Chiral 4-state clock chain, with J₁, J₂, J₃ and D₂

An infinite chain has angles φ that are multiples of 90°. The energy is the sum over i of w = J₁·cos(φᵢ − φᵢ₋₁) + J₂·cos(φᵢ − φᵢ₋₂) + J₃·cos(φᵢ − φᵢ₋₃) + D₂·cos(φᵢ − φᵢ₋₂ − 90°). Bound the least energy per site, E₀, over all sequences, for (J₁, J₂, J₃, D₂) = (4, −3, −4, −4), (1, −1, 1, 7) and (−2, −1, −1, −2).

Only the turns φᵢ − φᵢ₋₁ matter. Write each as a digit, in units of 90°. A sequence is a walk v → v′ on 16 states, the last two symbols, and w(x) is the cost of appending x. For any function u, u(v′) − u(v) telescopes, so E₀ ≥ min [w + u(v′) − u(v)] over all steps. Any cycle's mean cost is an upper bound, and the best u reaches the minimum mean cycle.

For (4, −3, −4, −4), no step is cheaper than appending 2 to 33, so E₀ ≥ −4 − 4 − 4 = −12. Let fₖ(v) = min [w + fₖ₋₁(v′)], with f₀ = 0, be the least cost of k steps from v.

v | w(0) | w(1) | w(2) | w(3) | f₁ | f₂ | f₃ | f₄
00 | −3 | −4 | 3 | 4 | −4 | −11 | −15 | −23
01 | 0 | 7 | 0 | −7 | −7 | −11 | −19 | −27
02 | 11 | 4 | −11 | −4 | −11 | −15 | −23 | −31
03 | 8 | −7 | −8 | 7 | −8 | −16 | −24 | −32
10 | 1 | 0 | −1 | 0 | −1 | −12 | −16 | −24
11 | 4 | 3 | −4 | −3 | −4 | −11 | −15 | −23
12 | 7 | 0 | −7 | 0 | −7 | −11 | −19 | −27
13 | 4 | −3 | −4 | 3 | −4 | −12 | −20 | −28
20 | 5 | −4 | −5 | 4 | −5 | −16 | −20 | −28
21 | 0 | −1 | 0 | 1 | −1 | −7 | −12 | −19
22 | 3 | 4 | −3 | −4 | −4 | −12 | −20 | −28
23 | 8 | 1 | −8 | −1 | −8 | −16 | −24 | −32
30 | 1 | −8 | −1 | 8 | −8 | −15 | −19 | −27
31 | −4 | 3 | 4 | −3 | −4 | −7 | −16 | −23
32 | 7 | 8 | −7 | −8 | −8 | −16 | −24 | −32
33 | 12 | −3 | −12 | 3 | −12 | −20 | −28 | −36

Cutting the walk into free pieces of k steps gives E₀ ≥ min fₖ/k = −12, −10, −28/3, −9. Karp's algorithm finds the cycle (23), which gives E₀ ≤ −8, leaving gaps of 24%, 12%, 7.8%, 5.9%. Gaps are relative to the full range of the energy per site, from the minimum to the maximum mean cycle, 17. Take u = min [fₖ + 8k] over k = 0 to 4. Then no excess Δ = w + u(v′) − u(v) + 8 is negative:

v | u | Δ(0) | Δ(1) | Δ(2) | Δ(3)
00 | 0 | 5 | 4 | 8 | 12
01 | 0 | 8 | 15 | 8 | 1
02 | −3 | 22 | 15 | 0 | 7
03 | 0 | 16 | 1 | 0 | 11
10 | 0 | 9 | 8 | 4 | 8
11 | 0 | 12 | 11 | 4 | 5
12 | 0 | 15 | 8 | 1 | 8
13 | 0 | 12 | 5 | 4 | 7
20 | 0 | 13 | 4 | 0 | 12
21 | 0 | 8 | 7 | 8 | 9
22 | 0 | 11 | 12 | 5 | 4
23 | 0 | 16 | 9 | 0 | 3
30 | 0 | 9 | 0 | 4 | 16
31 | 0 | 4 | 11 | 12 | 5
32 | 0 | 15 | 16 | 1 | 0
33 | −4 | 24 | 9 | 0 | 11

Δ vanishes along 23 → 32 → 23, which repeats (23), so E₀ = (J₃ + 2D₂ − J₁)/2 = −8. No other cycle ties. A cheapest fault, …(23) 323 (23)…, pays 3 on 23 → 33. Now vary J₂ alone. As E₀ is concave, certificates at the crossings and limits (not shown) prove the whole table.

a ground state | E₀ | range
(0) | J₂ | J₂ ≤ −8
(23) | −8 | −8 ≤ J₂ ≤ 0
(233) | (−24 − J₂)/3 | 0 ≤ J₂ ≤ 12
(1) | −J₂ | J₂ ≥ 12

For (1, −1, 1, 7), no step is cheaper than appending 2 to 31, so E₀ ≥ −1 − 1 − 7 = −9.

v | w(0) | w(1) | w(2) | w(3) | f₁ | f₂ | f₃ | f₄
00 | 1 | 7 | −1 | −7 | −7 | −13 | −21 | −27
01 | 8 | 0 | −8 | 0 | −8 | −14 | −22 | −28
02 | 1 | −7 | −1 | 7 | −7 | −15 | −21 | −29
03 | −6 | 0 | 6 | 0 | −6 | −14 | −20 | −28
10 | 0 | 6 | 0 | −6 | −6 | −12 | −20 | −26
11 | 7 | 1 | −7 | −1 | −7 | −13 | −21 | −27
12 | 2 | −6 | −2 | 6 | −6 | −14 | −20 | −28
13 | −5 | −1 | 5 | 1 | −5 | −13 | −19 | −27
20 | −1 | 7 | 1 | −7 | −7 | −13 | −21 | −27
21 | 8 | 2 | −8 | −2 | −8 | −14 | −22 | −28
22 | 3 | −7 | −3 | 7 | −7 | −15 | −21 | −29
23 | −6 | −2 | 6 | 2 | −6 | −14 | −20 | −28
30 | 0 | 8 | 0 | −8 | −8 | −14 | −22 | −28
31 | 9 | 1 | −9 | −1 | −9 | −15 | −23 | −29
32 | 2 | −8 | −2 | 8 | −8 | −16 | −22 | −30
33 | −7 | −1 | 7 | 1 | −7 | −15 | −21 | −29

So E₀ ≥ min fₖ/k = −9, −8, −23/3, −15/2. Karp's algorithm finds the cycle (03), which gives E₀ ≤ −7, leaving gaps of 14%, 7.1%, 4.8%, 3.6%. Gaps are relative to the full range, 14. Take u = min [fₖ + 7k] over k = 0 to 4. Then no excess Δ = w + u(v′) − u(v) + 7 is negative:

v | u | Δ(0) | Δ(1) | Δ(2) | Δ(3)
00 | 0 | 8 | 13 | 5 | 0
01 | −1 | 16 | 8 | 0 | 8
02 | −1 | 9 | 0 | 6 | 15
03 | 0 | 0 | 5 | 11 | 6
10 | 0 | 7 | 12 | 6 | 1
11 | 0 | 14 | 8 | 0 | 6
12 | 0 | 9 | 0 | 4 | 13
13 | 0 | 1 | 4 | 10 | 7
20 | 0 | 6 | 13 | 7 | 0
21 | −1 | 16 | 10 | 0 | 6
22 | −1 | 11 | 0 | 4 | 15
23 | 0 | 0 | 3 | 11 | 8
30 | −1 | 8 | 15 | 7 | 0
31 | −2 | 18 | 10 | 0 | 8
32 | −2 | 11 | 0 | 6 | 17
33 | −1 | 0 | 5 | 13 | 8

Δ vanishes along 03 → 30 → 03, which repeats (03), so E₀ = (J₁ − J₃ − 2D₂)/2 = −7. The only other such cycle, (12), shares no state with it, so there is no residual entropy. Now vary J₃ alone.

a ground state | E₀ | range
(112) | (3J₃ − 14)/3 | J₃ ≤ −17/3
(12) | (J₃ − 15)/2 | −17/3 ≤ J₃ ≤ 1
(03) | (−13 − J₃)/2 | 1 ≤ J₃ ≤ 5
(033) | −4 − J₃ | J₃ ≥ 5

For (−2, −1, −1, −2), no step is cheaper than appending 0 to 31, so E₀ ≥ −2 − 1 − 2 = −5.

v | w(0) | w(1) | w(2) | w(3) | f₁ | f₂ | f₃ | f₄
00 | −4 | −2 | 4 | 2 | −4 | −8 | −12 | −16
01 | −4 | 2 | 4 | −2 | −4 | −7 | −11 | −15
02 | 0 | 2 | 0 | −2 | −2 | −2 | −7 | −10
03 | 0 | −2 | 0 | 2 | −2 | −7 | −10 | −14
10 | −3 | −1 | 3 | 1 | −3 | −7 | −11 | −15
11 | −3 | 1 | 3 | −1 | −3 | −6 | −10 | −14
12 | −1 | 1 | 1 | −1 | −1 | −3 | −7 | −11
13 | −1 | −1 | 1 | 1 | −1 | −6 | −9 | −13
20 | −2 | −2 | 2 | 2 | −2 | −6 | −10 | −14
21 | −4 | 0 | 4 | 0 | −4 | −7 | −11 | −15
22 | −2 | 2 | 2 | −2 | −2 | −4 | −8 | −12
23 | 0 | 0 | 0 | 0 | 0 | −5 | −8 | −12
30 | −3 | −3 | 3 | 3 | −3 | −7 | −11 | −15
31 | −5 | 1 | 5 | −1 | −5 | −8 | −12 | −16
32 | −1 | 3 | 1 | −3 | −3 | −3 | −8 | −11
33 | 1 | −1 | −1 | 1 | −1 | −6 | −9 | −13

So E₀ ≥ min fₖ/k = −5, −4, −4, −4. Karp's algorithm finds the cycle (0), which gives E₀ ≤ −4, leaving gaps of 15%, 0, 0, 0. Gaps are relative to the full range, 13/2. Take u = min [fₖ + 4k] over k = 0 to 4. Then no excess Δ = w + u(v′) − u(v) + 4 is negative:

v | u | Δ(0) | Δ(1) | Δ(2) | Δ(3)
00 | 0 | 0 | 2 | 8 | 6
01 | 0 | 0 | 6 | 8 | 2
02 | 0 | 4 | 6 | 4 | 2
03 | 0 | 4 | 1 | 4 | 6
10 | 0 | 1 | 3 | 7 | 5
11 | 0 | 1 | 5 | 7 | 3
12 | 0 | 3 | 5 | 5 | 3
13 | 0 | 3 | 2 | 5 | 5
20 | 0 | 2 | 2 | 6 | 6
21 | 0 | 0 | 4 | 8 | 4
22 | 0 | 2 | 6 | 6 | 2
23 | 0 | 4 | 3 | 4 | 4
30 | 0 | 1 | 1 | 7 | 7
31 | −1 | 0 | 6 | 10 | 4
32 | 0 | 3 | 7 | 5 | 1
33 | 0 | 5 | 2 | 3 | 5

Δ vanishes along 00 → 00, which repeats (0), so E₀ = J₁ + J₂ + J₃ = −4. No other cycle ties. A cheapest fault, …(0) 100 (0)…, pays 2 on 00 → 01 and 1 on 10 → 00, or 3 in all. Now vary D₂ alone.

a ground state | E₀ | range
(01) | (2D₂ − 1)/2 | D₂ ≤ −7/2
(0) | −4 | −7/2 ≤ D₂ ≤ 7/2
(03) | (−1 − 2D₂)/2 | D₂ ≥ 7/2